Ising triangular-lattice fragment of five spins with a staggered mode

With Pauli matrices X, Y, Z, and no cut-off on the quanta, whose energy is the unit,
H = h + a†a + gV(a + a†), g = 0.4,
h = 0.25(Z₁ + Z₂ + Z₃ + Z₄ + Z₅) − 0.5(Z₁Z₂ + Z₂Z₃ + Z₃Z₄ + Z₃Z₅ + Z₄Z₅),
V = X₁ − X₂ + X₃ − X₄ − X₅.
Enclose the lowest energy E.

Bounds, which may include a small safety margin, are rounded outwards (lower ones down, upper ones up). Gaps come from the printed numbers.

h has the lowest level −3.750. With |A|² = A†A, dropping |a + gV|² leaves h − 0.16V² ≥ −5.101, where
V² = 5 − 2(X₁X₂ − X₁X₃ + X₁X₄ + X₁X₅ + X₂X₃ − X₂X₄ − X₂X₅ + X₃X₄ + X₃X₅ − X₄X₅).
The bound ignores the commutators
C = [h, V] = 0.5i(Y₁ − Y₂ + Y₃ − Y₄ − Y₅) − i(Y₁Z₂ − Z₁Y₂ − Y₂Z₃ + Z₂Y₃ + Y₃Z₄ − Z₃Y₄ + Y₃Z₅ − Z₃Y₅ − Y₄Z₅ − Z₄Y₅),
D = [V, C] = −Z₁ − Z₂ − Z₃ − Z₄ − Z₅ + 4(Y₁Y₂ + Z₁Z₂ + Y₂Y₃ + Z₂Z₃ + Y₃Y₄ + Z₃Z₄ + Y₃Y₅ + Z₃Z₅ − Y₄Y₅ + Z₄Z₅),
C†C = 11.25 − Z₁ − 2(Z₂ + Z₄ + Z₅) − 3Z₃ − 2(X₁X₂ − Z₁Z₃ + X₂X₃ − Z₂Z₄ − Z₂Z₅ + X₃X₄ − Z₃Z₄ + X₃X₅ − Z₃Z₅ − X₄X₅ − Z₄Z₅) − 0.5(Y₁Y₂ + Y₁Y₄ + Y₁Y₅ + Y₂Y₃) + 2.5(Y₁Y₃ + Y₂Y₄ + Y₂Y₅ − Y₃Y₄ − Y₃Y₅ + Y₄Y₅) + Y₁Y₂Z₃ + Z₁Y₂Y₃ + Y₁Z₂Y₄ − Z₁Y₂Y₄ + Y₁Z₂Y₅ − Z₁Y₂Y₅ − Y₁Y₃Z₄ + Y₁Z₃Y₄ − Y₁Y₃Z₅ + Y₁Z₃Y₅ + Y₁Y₄Z₅ + Y₁Z₄Y₅ + Y₂Y₃Z₄ + Z₂Y₃Y₄ + Y₂Y₃Z₅ + Z₂Y₃Y₅ − Y₂Y₄Z₅ − Y₂Z₄Y₅ − 2(Y₁Z₂Y₃ + Y₂Z₃Y₄ + Y₂Z₃Y₅ − Y₃Y₄Z₅ − Y₃Z₄Y₅ + Z₃Y₄Y₅) + 2(Y₁Z₂Y₃Z₄ − Y₁Z₂Z₃Y₄ − Z₁Y₂Y₃Z₄ + Z₁Y₂Z₃Y₄ + Y₁Z₂Y₃Z₅ − Y₁Z₂Z₃Y₅ − Z₁Y₂Y₃Z₅ + Z₁Y₂Z₃Y₅ − Y₁Z₂Y₄Z₅ − Y₁Z₂Z₄Y₅ + Z₁Y₂Y₄Z₅ + Z₁Y₂Z₄Y₅ + Y₂Z₃Y₄Z₅ + Y₂Z₃Z₄Y₅ − Z₂Y₃Y₄Z₅ − Z₂Y₃Z₄Y₅).

Eigenstates have ⟨[H, Va]⟩ = ⟨(C − V)a − gV²⟩ = 0. Adding cg times this and its adjoint turns the square into |a + g(1 − c)V − gcC|², and leaves h − g²[(1 + c²)V² − c(1 − c)D + c²C†C]. Its lowest level, a lower bound on E for any c, is at least −4.828 at c = 0.1, −4.766 at 0.15, −4.755 at 0.2, −4.841 at 0.25 and −5.093 at 0.3 (near the best of eleven values tried, 8 ms in all). For c = 0.2 the operator is
h − 0.1664V² + 0.0256D − 0.0064C†C.

The adiabatic bound works with the coordinate q = (a + a†)/2 instead. The zero-point energy of an oscillator of frequency κ gives a†a ≥ (1 − κ²)q² − (1 − κ)/2, and what is left can be minimized at each q. The lowest level of h + 0.8qV is concave in q, so it lies above its chords, and its slope is at most 4 in size. At q = 0, ±0.4, …, ±2.4 it is at least −3.751, −3.971, −4.622, −5.659, −6.967, −8.413, −9.922. With κ = 0.1 the worst piece is −1.183 − 3.615q + 0.99q² − 0.45, at q ≈ 1.826, so E ≥ −4.934. A finer and wider grid gives −4.922 at κ = 0.1, and a coherent state at q = 1.8 gives E ≤ −4.438.

Ritz gives −3.994 with 1 quantum, −4.115 with 2, −4.306 with 4, −4.504 with 8 and −4.5259499 with 16. From below, E ≥ x if every 32×32 pivot Fₙ = h + n − x − (n + 1)g²VFₙ₊₁⁻¹V is positive, where a completed square shows Fₙ ≥ n/2 for large n. With that and Ritz at 29 quanta, E is in [−4.5259520, −4.5259519] (50 ms). Relative to the shift from h's level (≈ 0.776) the gaps are 74% (square), 30% (commutator) and 51% (adiabatic).

uncertified means | h | V² | D | C†C
lowest level at c = 0 | −2.78 | 14.48 | 23.35 | 16.21
at c = 0.2 | −2.08 | 18.39 | 18.20 | 13.32
Ritz state, with ⟨a†a⟩ ≈ 2.7 | −1.58 | 19.40 | 12.98 | 25.51

As g varies, with the lower bounds on the left:
g | square | commutator (c) | adiabatic (κ) | E | coherent state
0.1 | −3.802 | −3.776 (0.2) | −3.776 (0.95) | [−3.766, −3.765] | −3.749
0.2 | −3.970 | −3.863 (0.2) | −3.851 (0.8) | [−3.817, −3.816] | −3.749
0.3 | −4.324 | −4.064 (0.2) | −4.019 (0.5) | [−3.936, −3.935] | −3.749
0.4 | −5.101 | −4.755 (0.2) | −4.922 (0.1) | [−4.526, −4.525] | −4.438
0.6 | −9.291 | −9.213 (0.05) | −9.648 (0.05) | [−9.156, −9.155] | −9.149
0.8 | −16.136 | −16.105 (0.03) | −16.579 (0) | [−16.081, −16.080] | −16.078